Heisenberg network of six spins with a mode that reaches one spin

With Pauli matrices X, Y, Z, and no cut-off on the quanta, whose energy is the unit,
H = h + a†a + gV(a + a†), g = 0.8,
h = 0.5(X₁X₂ + Y₁Y₂ + Z₁Z₂ + X₁X₄ + Y₁Y₄ + Z₁Z₄ + X₂X₃ + Y₂Y₃ + Z₂Z₃ + X₂X₄ + Y₂Y₄ + Z₂Z₄ + X₂X₅ + Y₂Y₅ + Z₂Z₅ + X₃X₄ + Y₃Y₄ + Z₃Z₄ + X₃X₅ + Y₃Y₅ + Z₃Z₅ + X₃X₆ + Y₃Y₆ + Z₃Z₆ + X₄X₅ + Y₄Y₅ + Z₄Z₅ + X₅X₆ + Y₅Y₆ + Z₅Z₆),
V = Z₂.
Enclose the lowest energy E.

Bounds are rounded outwards (lower ones down, upper ones up). Gaps come from the printed numbers.

h has the lowest level −5.828. With |A|² = A†A, dropping |a + gV|² leaves h − 0.64V² ≥ −6.469, where
V² = 1.
The bound ignores the commutators
C = [h, V] = −i(X₁Y₂ − Y₁X₂ − X₂Y₃ + Y₂X₃ − X₂Y₄ + Y₂X₄ − X₂Y₅ + Y₂X₅),
D = [V, C] = −2(X₁X₂ + Y₁Y₂ + X₂X₃ + Y₂Y₃ + X₂X₄ + Y₂Y₄ + X₂X₅ + Y₂Y₅),
C†C = 8 − 2(Z₁Z₂ − X₁X₃ − Y₁Y₃ − X₁X₄ − Y₁Y₄ − X₁X₅ − Y₁Y₅ + Z₂Z₃ + Z₂Z₄ + Z₂Z₅ − X₃X₄ − Y₃Y₄ − X₃X₅ − Y₃Y₅ − X₄X₅ − Y₄Y₅).

Eigenstates have ⟨[H, Va]⟩ = ⟨(C − V)a − gV²⟩ = 0. Adding cg times this and its adjoint turns the square into |a + g(1 − c)V − gcC|², and leaves h − g²[(1 + c²)V² − c(1 − c)D + c²C†C]. Its lowest level, a lower bound on E for any c, is at least −6.227 at c = 0.1, −6.176 at 0.15, −6.169 at 0.2, −6.208 at 0.25 and −6.291 at 0.3 (near the best of eleven values tried, 20 ms in all). For c = 0.2 the operator is
h − 0.6656V² + 0.1024D − 0.0256C†C = −0.8704 + 0.2952(X₁X₂ + Y₁Y₂ + X₂X₃ + Y₂Y₃ + X₂X₄ + Y₂Y₄ + X₂X₅ + Y₂Y₅) + 0.5512(Z₁Z₂ + Z₂Z₃ + Z₂Z₄ + Z₂Z₅) − 0.0512(X₁X₃ + Y₁Y₃ + X₁X₅ + Y₁Y₅) + 0.4488(X₁X₄ + Y₁Y₄ + X₃X₄ + Y₃Y₄ + X₃X₅ + Y₃Y₅ + X₄X₅ + Y₄Y₅) + 0.5(Z₁Z₄ + Z₃Z₄ + Z₃Z₅ + X₃X₆ + Y₃Y₆ + Z₃Z₆ + Z₄Z₅ + X₅X₆ + Y₅Y₆ + Z₅Z₆).

The adiabatic bound works with the coordinate q = (a + a†)/2 instead. The zero-point energy of an oscillator of frequency κ gives a†a ≥ (1 − κ²)q² − (1 − κ)/2, and what is left can be minimized at each q. The lowest level of h + 1.6qV is concave in q, so it lies above its chords, and its slope is at most 1.6 in size. At q = 0, ±0.2, …, ±1 it is at least −5.829, −5.873, −5.996, −6.177, −6.398, −6.645. With κ = 0.5 the worst piece is −5.514 − 1.105q + 0.75q² − 0.25, at q ≈ 0.737, so E ≥ −6.172. A finer and wider grid gives −6.168 at κ = 0.45, and a coherent state at q = 0.35 gives E ≤ −5.835.

Ritz gives −6.008 with 1 quantum, −6.0419 with 2 and −6.05023 with 4. From below, E ≥ x if every 64×64 pivot Fₙ = h + n − x − (n + 1)g²VFₙ₊₁⁻¹V is positive, where a completed square shows Fₙ ≥ n/2 for large n. With that and Ritz at 16 quanta, E is in [−6.0503940, −6.0503939] (0.1 s). Relative to the shift from h's level (≈ 0.222) the gaps are 189% (square), 53% (commutator) and 53% (adiabatic).

uncertified means | h | D | C†C
lowest level at c = 0 | −5.83 | 5.22 | 7.83
at c = 0.2 | −5.82 | 5.03 | 7.80
Ritz state, with ⟨a†a⟩ ≈ 0.13 | −5.66 | 4.50 | 7.81

As g varies, with the lower bounds on the left:
g | square | commutator (c) | adiabatic (κ) | E | coherent state
0.2 | −5.869 | −5.850 (0.2) | −5.849 (0.96) | [−5.841, −5.840] | −5.828
0.4 | −5.989 | −5.912 (0.2) | −5.904 (0.85) | [−5.878, −5.877] | −5.828
0.6 | −6.189 | −6.018 (0.2) | −6.004 (0.7) | [−5.945, −5.944] | −5.828
0.8 | −6.469 | −6.169 (0.2) | −6.168 (0.45) | [−6.051, −6.050] | −5.835
1.2 | −7.269 | −6.631 (0.15) | −6.784 (0.2) | [−6.468, −6.467] | −6.333
1.6 | −8.389 | −7.476 (0.1) | −7.811 (0.1) | [−7.365, −7.364] | −7.336